The kinetic energy of CBr₂ from energy bounds alone

CBr₂ lies in the yz plane, with z pointing from C along the bisector of its two equal bonds. It has C–Br = 1.90 Å and ∠BrCBr = 111°. Ĥ is the Coulomb Hamiltonian of 10 electrons (66 more are frozen) in 7 orbitals: 14a₁² 5b₁² 5a₂² 13b₂² 15a₁² of Hartree–Fock (RHF) in cc-pVDZ, and the span of their 2 most occupied MP2 natural virtuals. Its rounded integrals define a finite-basis problem, not the continuum one. Energies are in mEh, with totals counted from E(RHF) = −5182.520 Eh. The Fock levels are 14a₁ −527 (69% on Br), 5b₁ −495 (85% on Br), 5a₂ −437 (100% on Br), 13b₂ −422 (99% on Br), 15a₁ −382 (55% on Br), 6b₁ 78 (82% on C) and 16a₁ 292. Percentages are uncertified weights of orbitals on sets of like atoms and, below, of vectors in excitations i → a of the RHF determinant (only the largest are listed).

ψ is the lowest of 59 ¹A₁ states (in C₂v), and A is the kinetic energy, ½Σp² over the 10 active electrons (in Eh). Operators are projected on these states. Enclose ⟨A⟩ in ψ from the concavity of the lowest energy of Ĥ + λA, using a sharp floor under the second level and these trial states, found anew at each λ in fixed orbitals: Ritz vectors in the Hartree–Fock determinant's Krylov spaces. Bounds are rounded outwards. Widths are taken from the printed bounds; other table entries, intermediate steps and diagnostics use unrounded values.

As exceptions, the worked example's bounds on ⟨A⟩, its δ, each λ* and ratios quoted in the text come from the printed numbers. The Ritz bound U is rounded up, and Temple's L down.

Shell by shell, RHF gives 2×1.977 (14a₁) + 2×2.132 (5b₁) + 2×2.547 (5a₂) + 2×2.728 (13b₂) + 2×2.243 (15a₁) ≈ 23.25. A's spectrum lies between A₋ = 21.02 and A₊ = 28.35. With ψ as a trial state, the lowest ¹A₁ level of Ĥ + λ(A − 23.3) obeys E₀(λ) ≤ E₀(0) + λ(⟨A⟩ − 23.3). So ⟨A⟩ is enclosed by a Ritz bound U ≥ E₀(0) and Temple's L = E − σ²/(β − E) ≤ E₀(±λ), where E and σ are a trial state's mean energy and spread. β is the second level (at λ = 0, 69% 5b₁ → 6b₁) rounded down, and is proved by an untimed Cholesky factorization after lifting the lowest state. λ is in mEh per Eh.

Krylov 4 (4 functions) has U = −22.51. At λ = 20, L = −27.684 − 24.424²/(294 + 27.684) ≈ −29.54, so ⟨A⟩ ≥ 23.3 + (−29.54 + 22.51)/20 ≈ 22.94. At λ = −10, L = −21.637 − 16.286²/(281 + 21.637) ≈ −22.52, so ⟨A⟩ ≤ 23.3 + (−22.51 + 22.52)/10 ≈ 23.31.
λ | E | σ | β | L | ⟨A⟩
−50 | −29.54 | 26.8 | 259 | −32.03 | ≤ 23.50
−20 | −21.90 | 14.5 | 276 | −22.61 | ≤ 23.31
−10 | −21.64 | 16.3 | 281 | −22.52 | ≤ 23.31
−5 | −21.93 | 18.0 | 284 | −22.99 | ≤ 23.40
−2 | −22.25 | 19.1 | 285 | −23.44 | ≤ 23.77
0 | −22.52 | 19.8 | 286 | −23.79 | –
5 | −23.39 | 21.4 | 288 | −24.86 | ≥ 22.83
10 | −24.55 | 22.7 | 290 | −26.19 | ≥ 22.93
20 | −27.68 | 24.4 | 294 | −29.54 | ≥ 22.94
50 | −43.06 | 26.3 | 303 | −45.05 | ≥ 22.84
100 | −85.06 | 29.9 | 310 | −87.33 | ≥ 22.65

Summed over excited states, the uncertified curvature −E₀″(0) is χ = 2×1.13²/309 (69% 5b₁ → 6b₁) + 2×0.252²/344 (86% 15a₁² → 6b₁²) + 2×0.376²/450 (70% 15a₁ → 16a₁) + 2×0.650²/574 (72% 14a₁ → 16a₁) + … ≈ 0.0113. If the uncertainty δ = U − L(0) = 1.28 and χ stayed constant, ±λ would give a width of 2δ/λ + χλ, which is least, 0.34, at λ* = √(2.56/0.0113) ≈ 15. Of the actual 0.37, rounding aside, about 48% comes from curvature, 38% from the errors of L and the rest from the error of U. Upper bounds E cannot replace L: doing so at λ = ±0.5 would claim [23.1513, 23.1571], and miss the true 23.1463.

For each trial space, trying round λ in a range set by λ*, the excitation gap and A's spread, and with the width in units of 0.105, the distance from RHF's 23.251 to the uncertified true 23.146:
trial | dimension | ms each | δ | λ* | best λ tried | lower | upper | width
RHF | 1 | <0.1 | 72 | 110 | ±100 | 21.7 | 25.4 | 35
Krylov 2 | 2 | 0.2 | 5.9 | 32 | ±20 | 22.72 | 23.61 | 8.5
Krylov 4 | 4 | 0.4 | 1.3 | 15 | 20, −10 | 22.94 | 23.31 | 3.5
Krylov 6 | 6 | 0.5 | 0.054 | 3.1 | ±2 | 23.108 | 23.185 | 0.73
Krylov 8 | 8 | 0.6 | 0.0015 | 0.52 | ±0.5 | 23.140 | 23.153 | 0.12

From Krylov 4 to Krylov 8, δ shrinks 870-fold and the width 28-fold. The RHF value, 23.2511, is first excluded by Krylov 6, and Krylov 8 proves that correlation in this space lowers ⟨A⟩ by 0.098 to 0.112 Eh. Of the uncertified shift, −0.105, changes of occupation (chiefly 14a₁ −0.009, 5b₁ −0.019, 15a₁ −0.022, 6b₁ +0.035 and 16a₁ +0.023) supply 0.021. The other −0.126 is off-diagonal, A_pq times the density matrix, with its largest term from 5b₁–6b₁ (2×1.11×(−0.0689) ≈ −0.15).

Varying C–Br, with new orbitals but λ kept near its best value above, Krylov 8 gives:
C–Br | RHF value | β − U | δ | λ | lower | upper
1.70 Å | 23.27 | 288 | 0.011 | ±2 | 23.173 | 23.205
1.90 Å | 23.25 | 309 | 0.0015 | ±0.5 | 23.140 | 23.153
2.20 Å | 23.29 | 251 | 0.0043 | ±1 | 23.174 | 23.199

So ⟨A⟩ is lower at 1.90 Å than at any other value shown.